The C1–C2 π bond order in triplet oxyallyl from density matrices under an energy cap

Oxyallyl, C₃H₄O, is the planar all-trans zigzag CH₂–C(O)–CH₂, numbered 1 to 3 in that order, with O4 on C2. Its chain bonds lie in the yz plane at ±30° to +y, with the even atoms towards +z, and all its angles are 120°. Its bonds, and their symmetric copies, are C1–C2 = 1.44, C2–O4 = 1.26 and C–H = 1.09 Å. Ĥ is the Coulomb Hamiltonian of 4 π electrons (26 more are frozen) in 4 orbitals: π₁² π₂¹ π₃¹ of Hartree–Fock (ROHF) in cc-pVDZ, and the virtual π combination closest to the STO-3G space. Its rounded integrals define a finite-basis problem, not the continuum one. Energies are in mEh, with totals counted from E(ROHF) = −190.715 Eh. The spin-averaged Fock levels are π₁ −524 (52% on O4), π₂ −183 (35% each on C1 and C3), π₃ −123 (50% each on C1 and C3) and π₄ 340 (57% on C2). Percentages are uncertified weights of orbitals on atoms and, below, of vectors in excitations i → a of the ROHF determinant (only the largest are listed).

ψ is the lowest of 9 ³B₂ states (in C₂v), and A is the C1–C2 π bond order, ½(u†v + v†u) summed over spin, for their atomic p_x orbitals u and v, averaged over its C₂v images. Operators are projected on these states. Atomic orbitals are the valence STO-3G functions, projected on the active orbitals and Löwdin-orthogonalized. Enclose ⟨A⟩ in ψ by semidefinite programs over the 53 elements of the spin-averaged one- and two-electron density matrices, given the electron number N, the spin S and an upper bound U on the energy. Only the mean of S² is imposed, which is weaker than working in the state of largest S_z. Bounds are rounded outwards. Widths are taken from the printed bounds; other table entries, intermediate steps and diagnostics use unrounded values.

The one-electron matrix of A has the rounded eigenvalues −0.354, 0 (×2), 0.354. Filling the unrounded ones from either end with 3 up spins and 1 down spin gives A₋ = −0.71 ≤ A ≤ A₊ = 0.71. Shell by shell, ROHF gives 2×0.1278 (π₁) + 0.1229 (π₂) ≈ 0.378. Every state has ⟨O†O⟩ ≥ 0 for O ~ aa (D), a†a† (Q) and a†a (G), and ⟨O†O + OO†⟩ ≥ 0 for aaa (T1) and a†aa (T2). For O ~ a†a that keep its spin and spatial symmetry, the eigenstate ψ also obeys 3 Brillouin equations ⟨[Ĥ, O]⟩ = 0 (B) and, being the lowest, stability, ⟨[O†, [Ĥ, O]]⟩ ≥ 0 (St). So ⟨A⟩ lies between the extremes of A over all density matrices that pass these tests and have ⟨Ĥ⟩ ≤ U; no gap is needed. With U = −35.50, from full CI, verified dual solutions give these intervals, whose widths are in units of 0.0398, the distance from ROHF's 0.3785 to the uncertified true 0.4183:
conditions | largest block | seconds | energy ≥ | ⟨A⟩ | width
D and occupations ≤ 2 | 7 | 0.080 | −462 | [−0.32, 0.71] | 26
DQ | 7 | 0.088 | −42.9 | [0.29, 0.53] | 6.0
DQG | 10 | 0.15 | −37.8 | [0.36, 0.48] | 3.0
DQG + B | 10 | 0.17 | −37.8 | [0.388, 0.444] | 1.4
DQG + T1 + T2 | 36 | 0.57 | −35.521 | [0.412, 0.425] | 0.33
DQG + T1 + T2 + B | 36 | 0.57 | −35.521 | [0.4153, 0.4212] | 0.15

B removes 53% of the DQG width. It cannot raise the energy bound, since the relaxed set is closed under orbital rotations. T1 and T2 take the distance from that bound to U from 2.3 to 0.021, for which a square-root law predicts a width of 0.12×√(0.021/2.3) ≈ 0.011; it is 0.013. Keeping occupations between 0 and 2, DQG + B gives [0.35, 0.46] without D, [0.36, 0.50] without Q and [0.34, 0.48] without G.

On states of this N and S, with the squares O†O sorted by O's spin, the DQG certificates read, with rounded multipliers, A − 0.36 ⪰ 0.0136(U − Ĥ) + squares, whose mean in ψ includes 42% from triplet G, 32% from singlet D and 15% from singlet Q; and 0.48 − A ⪰ 0.0124(U − Ĥ) + squares, whose mean in ψ includes 40% from singlet D, 22% from singlet Q and 21% from triplet G. DQG's extreme one-electron density matrices (uncertified) differ most in:
element | of A | at the minimum | in ψ | at the maximum
π₁–π₂ | 0.205 | 0.046 | 0.126 | 0.216
π₂–π₄ | 0.187 | −0.021 | 0.041 | 0.113
π₁ | 0.128 | 1.922 | 1.913 | 1.880
π₂ | 0.123 | 1.006 | 1.019 | 1.041
The minimum has |⟨[Ĥ, O]⟩| = 29 for the rotation of π₁ into π₂, and a violated doublet T2 condition, led by a†(π₃) a(π₁) a(π₄). The maximum has |⟨[Ĥ, O]⟩| = 28 for the rotation of π₁ into π₂, and a violated doublet T2 condition, led by a†(π₃) a(π₁) a(π₄).

Looser caps give these intervals, beside the extremes over genuine states under the same cap:
cap U | all ³B₂ states (uncertified) | DQG | DQG + B | DQG + B + St
none | – | [−0.71, 0.71] | [−0.59, 0.64] | [−0.04, 0.63]
0 (ROHF) | [0.17, 0.62] | [0.16, 0.63] | [0.22, 0.56] | [0.22, 0.56]
−35.50 (full CI) | [0.4159, 0.4207] | [0.36, 0.48] | [0.388, 0.444] | [0.388, 0.444]

Under the ROHF cap, DQG + B gives a narrower interval than perfect knowledge of which density matrices belong to states would. With no cap, B and St leave 47% of DQG's interval, and B alone 87%. The ROHF value, 0.37849, is first excluded by DQG + B, and DQG + T1 + T2 + B proves that correlation in this space raises ⟨A⟩ by 0.0368 to 0.0428.